An exciton in one subband of a thick well in a magnetic field

The attraction v is the mean of 1/√(r² + z²) over a Gaussian separation z with standard deviation w = 0.5. In excitonic units the relative motion in the continuum plane has H = −½∇² + V, with V = −v + 0.0078125r² for equal masses and zero pseudomomentum in a field B = 0.25. Enclose E, the lowest level with angular momentum m = 3.

Bounds are rounded outwards (lower ones down, upper ones up), and coefficients so as to lower each tangent and raise the parabola. Gaps and percentages come from the printed numbers.

On radial functions, with measure r dr, H = −½(d²/dr² + (1/r)d/dr) + 4.5/r² + V. Near 0, v ≈ 1.596 ln(1.060/r), and far out v ≈ 1/r − 0.125/r³. Since V ≥ −1/r, the Coulomb level with no nodes, n = 7/2, gives E ≥ −1²/(2·3.5²) = −2/49. V is convex in 1/r, so it lies above its tangent at r = 4.7, 0.5154 − 2.606/r. Hence E ≥ 0.5154 − 2.606²/(2·3.5²) ≥ 0.2382. V is concave in r², so it lies below the parabola −0.2863 + 0.01133r² that touches at r = 5.2. Its frequency is ω = √0.02266, so E ≤ −0.2863 + 4ω ≤ 0.3159.

The positive function ψ = r³ (r + 55)^(374) exp(−7.02r) has
  Hψ/ψ = V − 24.6402 + 0.77/r + 2649.28/(r + 55) − 69751/(r + 55)².
Interval arithmetic shows that this exceeds 0.287 everywhere, so by Barta's theorem E does too.
Some values, each from the unrounded v:
r | r·v | V | tangent | parabola | Hψ/ψ
0.1 | 0.380 | −3.80 | −25.5 | −0.286 | 4.36
0.5 | 0.790 | −1.58 | −4.70 | −0.283 | 0.413
1 | 0.913 | −0.905 | −2.09 | −0.275 | 0.291
2 | 0.972 | −0.455 | −0.788 | −0.241 | 0.300
4 | 0.992 | −0.123 | −0.136 | −0.105 | 0.295
5 | 0.995 | −0.00371 | −0.00580 | −0.00305 | 0.289
7 | 0.997 | 0.240 | 0.143 | 0.269 | 0.295
10 | 0.999 | 0.681 | 0.255 | 0.847 | 0.367
20 | 1.00 | 3.08 | 0.385 | 4.25 | 1.40

Temple's E ≥ ⟨H⟩ − variance/(ρ − ⟨H⟩) needs a floor ρ under all but one level of m = 3. The tangent at r = 5.5, with n = 9/2, gives 0.7075 − 3.588²/(2·4.5²) ≥ 0.3896. Counting nodes in a staircase below V gives ρ = 0.549. The trial φ = r³ (1 + 0.96r)exp(−0.96r) has Hφ = r³ (3.6864 − 0.442368r)exp(−0.96r) + Vφ, so ⟨H⟩ ≈ 0.30720 − 0.22153 + 0.21758 = 0.30325, the first term being kinetic, with variance 0.00557. Subtracting 0.00557/0.246 gives E ≥ 0.280.

Lehmann's and Ritz's bounds from r³ (1 + αr)exp(−αr), with a geometric sequence of α chosen afresh in each row. The moments (uncertified) are Ritz's, and the variance is that of the mixture with the highest Temple bound. Gaps are relative to the last ⟨v⟩.
functions | first α | ratio | ⟨r⟩ | ⟨v⟩ | variance | lower | upper | gap/⟨v⟩ | seconds, given the α
1 | 0.96 | – | 5.02 | 0.222 | 0.0056 | 0.280 | 0.304 | 0.11 | 0.006
2 | 1 | 1.5 | 5.07 | 0.216 | 0.0030 | 0.287 | 0.300 | 0.059 | 0.007
3 | 1.2 | 1.2 | 4.93 | 0.219 | 8.0e-4 | 0.2917 | 0.2946 | 0.013 | 0.008
5 | 1 | 1.2 | 4.91 | 0.219 | 2.0e-4 | 0.29324 | 0.29368 | 0.0020 | 0.01
8 | 0.5 | 1.2 | 4.91 | 0.219 | 1.9e-5 | 0.293544 | 0.293606 | 2.8e-4 | 0.02
12 | 0.7 | 1.2 | 4.91 | 0.219 | 1.1e-6 | 0.2935947 | 0.2935982 | 1.6e-5 | 0.02
17 | 0.4 | 1.2 | 4.91 | 0.219 | 8.3e-8 | 0.29359741 | 0.29359773 | 1.5e-6 | 0.03

So 0.29359741 ≤ E ≤ 0.29359773. Half of the variance comes from r < 6.0 with one function, and from r < 9.5 with 17. Relative to ⟨v⟩, the earlier lower bounds fall short of the best upper one by 153% (Coulomb), 25% (tangent) and 3.0% (Barta).

Some low levels:
m, level | tangent | parabola | lower | upper
0, 1 | −1.084 | −0.419 | −0.79844 | −0.79842
1, 1 | −0.1749 | −0.0364 | −0.12882 | −0.12881
0, 2 | −0.1749 | 0.1567 | −0.02416 | −0.02401
2, 1 | 0.0666 | 0.1567 | 0.11791 | 0.11792
1, 2 | 0.0666 | 0.3159 | 0.20996 | 0.20998
0, 3 | 0.0666 | 0.4625 | 0.30581 | 0.30607
So 2p lies at least 0.104 below 2s.